Spectral gap of a quantum graph with 13 vertices and 18 wires

The wires are AB, AC, AD, BE, BI, DH, EF, GH, GL, HI, JM of length 1; CE, CF, CI, DG, DJ, FK, HJ of length 3. The Hamiltonian is −d²/dx², with ψ continuous and outgoing slopes that add up to zero at each vertex, so λ₁ = 0. Bound the gap λ₂. Then enclose the next levels.

Bounds are rounded outwards (lower ones down, upper ones up). Percentages and ratios come from the printed bounds.

Cutting FK, GL or JM disconnects the graph, so rearrangement compares it only with an interval of the same length 32 (Nicaise): λ₂ ≥ π²/1024 ≥ 0.00963.

From above, take ψ linear on each wire, with A = 0, B = 1, C = 2, D = −3, E = 3, F = 5, G = −4, H = −3, I = 0, J = −6, K = 9, L = −4, M = −6.

wire | ℓ | ∫ψ′² | ∫ψ | ∫ψ²
AB | 1 | 1 | 1/2 | 1/3
AC | 1 | 4 | 1 | 4/3
AD | 1 | 9 | −3/2 | 3
BE | 1 | 4 | 2 | 13/3
BI | 1 | 1 | 1/2 | 1/3
CE | 3 | 1/3 | 15/2 | 19
CF | 3 | 3 | 21/2 | 39
CI | 3 | 4/3 | 3 | 4
DG | 3 | 1/3 | −21/2 | 37
DH | 1 | 0 | −3 | 9
DJ | 3 | 3 | −27/2 | 63
EF | 1 | 4 | 4 | 49/3
FK | 3 | 16/3 | 21 | 151
GH | 1 | 1 | −7/2 | 37/3
GL | 1 | 0 | −4 | 16
HI | 1 | 9 | −3/2 | 3
HJ | 3 | 3 | −27/2 | 63
JM | 1 | 0 | −6 | 36
all | 32 | 148/3 | −7 | 478

With its mean removed, λ₂ ≤ (148/3)/(478 − (−7)²/32) = 4736/45741 ≤ 0.1036.

On all such functions, ∫ψ′² − 0.099∫ψ² has the diagonal (2.901, 2.901, 1.67, 2.403, 2.168, 1.436, 2.168, 3.135, 2.168, 1.436, 0.2343, 0.967, 0.967) and the off-diagonals −1.0165 for ℓ = 1 and −0.3828 for ℓ = 3. Of its pivots 2.90, 2.54, 1.26, 1.87, 1.49, 0.353, 2.07, 1.66, −2.34, 1.49, 0.228, 0.285, 0.024, one is negative, so these functions' gap exceeds 0.099. The rest of a general ψ vanishes at the vertices, adds its energy without a cross term, and costs at least π²/9. By Cauchy–Schwarz, 1/λ₂ ≤ 1/0.099 + 9/π², so λ₂ ≥ 0.09080. Dividing the wires into equal elements, the same two arguments give:

length | nodes | lower | upper | width/upper | time
1 | 27 | 0.09497 | 0.09590 | 0.97% | 2 ms
1/2 | 59 | 0.09509 | 0.09533 | 0.25% | 5 ms
1/4 | 123 | 0.095126 | 0.095185 | 0.062% | 10 ms
1/8 | 251 | 0.095134 | 0.095149 | 0.016% | 60 ms

On a wire of length ℓ, a solution of energy k² is fixed by its end values, which allows an exact count. The number of levels below k² is Σ⌊kℓ/π⌋ plus the number of negative Gaussian pivots of the vertex matrix with diagonal Σ cot kℓ and off-diagonals −1/sin kℓ.

Here every kℓ is below π, so only the pivots count.

k | pivots, A to M | count
0.30844 | 9.42, 8.26, 4.08, 6.05, 4.83, 1.11, 6.71, 5.35, −8.06, 4.81, 0.725, 0.896, 8.2×10⁻⁵ | 1
0.30845 | 9.42, 8.26, 4.08, 6.05, 4.83, 1.11, 6.71, 5.35, −8.07, 4.81, 0.725, 0.896, −0.00021 | 2

The count alone gives 0.0951352 ≤ λ₂ ≤ 0.0951415, and its lower bound is 9.9 times the first one.

The same count encloses the next levels, here beside Friedlander's lower bound (nπ/64)² and the levels ((n − 1)π/32)² of an interval, which are no bound in general.

n | Friedlander | interval | lower | upper
3 | 0.0216 | 0.0386 | 0.2278 | 0.2279
4 | 0.0385 | 0.0867 | 0.3079 | 0.3080
5 | 0.0602 | 0.154 | 0.6240 | 0.6241
6 | 0.0867 | 0.241 | 0.7414 | 0.7415
7 | 0.118 | 0.347 | 0.7932 | 0.7933
8 | 0.154 | 0.472 | 0.9057 | 0.9058
9 | 0.195 | 0.617 | 1.092 | 1.094
10 | 0.240 | 0.781 | 1.350 | 1.352
11 | 0.291 | 0.964 | 1.424 | 1.425
12 | 0.346 | 1.17 | 1.875 | 1.876